Quantum energy of scalar vibrations on the stacked Shastry–Sutherland lattice with two types of bond at T = 1/2

The infinite stacked Shastry–Sutherland lattice has sites A, B, C and D in each cell (r₁,r₂,r₃). With a bare letter meaning cell 0, the bonds of type 1 are the translates of A–A(0,0,1), A–B, A–B(1,0,0), A–C, A–C(0,−1,0), B–B(0,0,1), B–D, B–D(0,−1,0), C–C(0,0,1), C–D, C–D(1,0,0) and D–D(0,0,1); those of type 2 are the translates of A–D(1,−1,0) and B–C. Each site has one displacement u, with mass 1. Bonds have energy ½κ(u − u′)², with κ = 1 on type 1 and 2 on type 2. With ħ and Boltzmann's constant 1, bound W, the excess of the quantum over the classical mean energy per mode.

Bounds are rounded outwards (lower ones down, upper ones up), and the gaps between them come from the printed numbers.

W is the mean of g = T(y coth y − 1), y = √x, over the eigenvalues x = ω² of D, the matrix of force constants. As a sum of 2Tx/(x + ν²) over Matsubara frequencies ν, g(x) has derivatives of alternating sign. The largest absolute row sum of D is 16, so x ≤ 16.

Summing the squares in a row of Dᵏ gives the diagonal of D²ᵏ.
D²: 8² + 2² + 6×1² = 74; D⁴: 74² + 30² + 2×16² + 4×14² + 2×4² + 15×2² + 6×1² = 7770; D⁶: 740² + 372² + 2×219² + 4×167² + 2×90² + 44² + 8×42² + 4×41² + 2×40² + 2×24² + 4×18² + 16×6² + 4×4² + 20×3² + 4×2² + 6×1² = 938924.

For k = 0, 1, …, the moments mₖ = ⟨xᵏ⟩ begin 1, 8, 74, 740, 7770, 84368, 938924, 10648800. The means of (16 − x)xᵏ begin 8, 54, 444, 4070, 39952, 410964.

A Gauss, Radau or Lobatto rule replaces the spectrum by a few weighted nodes with the same moments up to order K, fixing none, one or both ends of x's range as nodes. The others are the roots of a polynomial that is orthogonal under the weight which vanishes at those ends. The rule integrates a Hermite interpolant of g, whose remainder has one sign, so rules with a node at 0 give lower bounds and the others upper bounds.
K = 1: Lobatto gives (1/2) g(0) + (1/2) g(16), so W ≥ 0.750.
   Gauss gives g(8), so W ≤ 0.925.
K = 2: Radau gives (5/37) g(0) + (32/37) g(37/4), so W ≥ 0.888.
   Radau gives (32/37) g(27/4) + (5/37) g(16) ≈ 0.704 + 0.203, so W ≤ 0.907.
K = 3: Lobatto gives (53/592) g(0) + 0.8444 g(74/9) + (37/560) g(16) ≈ 0 + 0.79628 + 0.09920, so W ≥ 0.8954.
   Gauss, from the roots of 5x² − 74x + 222, gives 0.4068 g((37 − √259)/5) + 0.5932 g((37 + √259)/5) ≈ 0.2267 + 0.6728, so W ≤ 0.8995.
K = 4: Radau, from the roots of 3x² − 50x + 185, gives (7/185) g(0) + 0.48431 g((25 − √70)/3) + 0.47785 g((25 + √70)/3) ≈ 0 + 0.33841 + 0.55991, so W ≥ 0.89832.
   Radau, from the roots of 159x² − 2146x + 5661, gives 0.32232 g(3.5960) + 0.65615 g(9.9008) + 0.021531 g(16) ≈ 0.15854 + 0.70806 + 0.03233, so W ≤ 0.89893.
K = 5: Lobatto, from the roots of 5661x² − 87582x + 293447, gives 0.028036 g(0) + 0.41070 g(4.9067) + 0.5510770 g(10.56439) + 0.010189 g(16) ≈ 0 + 0.260490 + 0.622737 + 0.015297, so W ≥ 0.89852.
   Gauss, from the roots of 259x³ − 5570x² + 34521x − 55648, gives 0.172771 g(2.50967) + 0.481366 g(7.35296) + 0.345863 g(11.6432) ≈ 0.06249 + 0.41775 + 0.41843, so W ≤ 0.89867.
K = 6: Radau, from the roots of 27824x³ − 662707x² + 4780706x − 9945193, gives 0.01509 g(0) + 0.248761 g(3.62326) + 0.460034 g(8.27913) + 0.2761122 g(11.91543) ≈ 0 + 0.123134 + 0.436028 + 0.339454, so W ≥ 0.898616.
   Radau, from the roots of 65816x³ − 1323277x² + 7528622x − 10860215, gives 0.1380642 g(2.200413) + 0.4393628 g(6.681091) + 0.4188595 g(11.22420) + 0.003713476 g(16) ≈ 0.044482 + 0.354642 + 0.493942 + 0.005575, so W ≤ 0.898641.

Gaps are relative to the last row's midpoint, W ≈ 0.899.
K | W ≥ | W ≤ | gap/W
6 | 0.898616 | 0.898641 | 0.0028%
7 | 0.8986229 | 0.8986285 | 0.00062%
8 | 0.89862653 | 0.89862751 | 0.00011%
9 | 0.89862681 | 0.89862704 | 2.6×10⁻⁵%
These rules and 16 exact moments took 0.1 s. The Wigner–Kirkwood series begins 4/3 − 37/45 + 148/189 − 37/45 ≈ 0.4720. Over a range of T, K = 8 gives:
T | W ≥ | W ≤
2 | 0.321203 | 0.321204
1 | 0.583311 | 0.583312
1/2 | 0.898626 | 0.898628
1/4 | 1.12949 | 1.12962
1/8 | 1.25311 | 1.25384

Taking diagonal elements on B alone, with moments 1, 8, 74, 740, 7770, 84368, …, bounds its kinetic energy per coordinate: 0.69931340 ≤ ⟨p²/2m⟩ ≤ 0.69931352, where classically it is 1/4.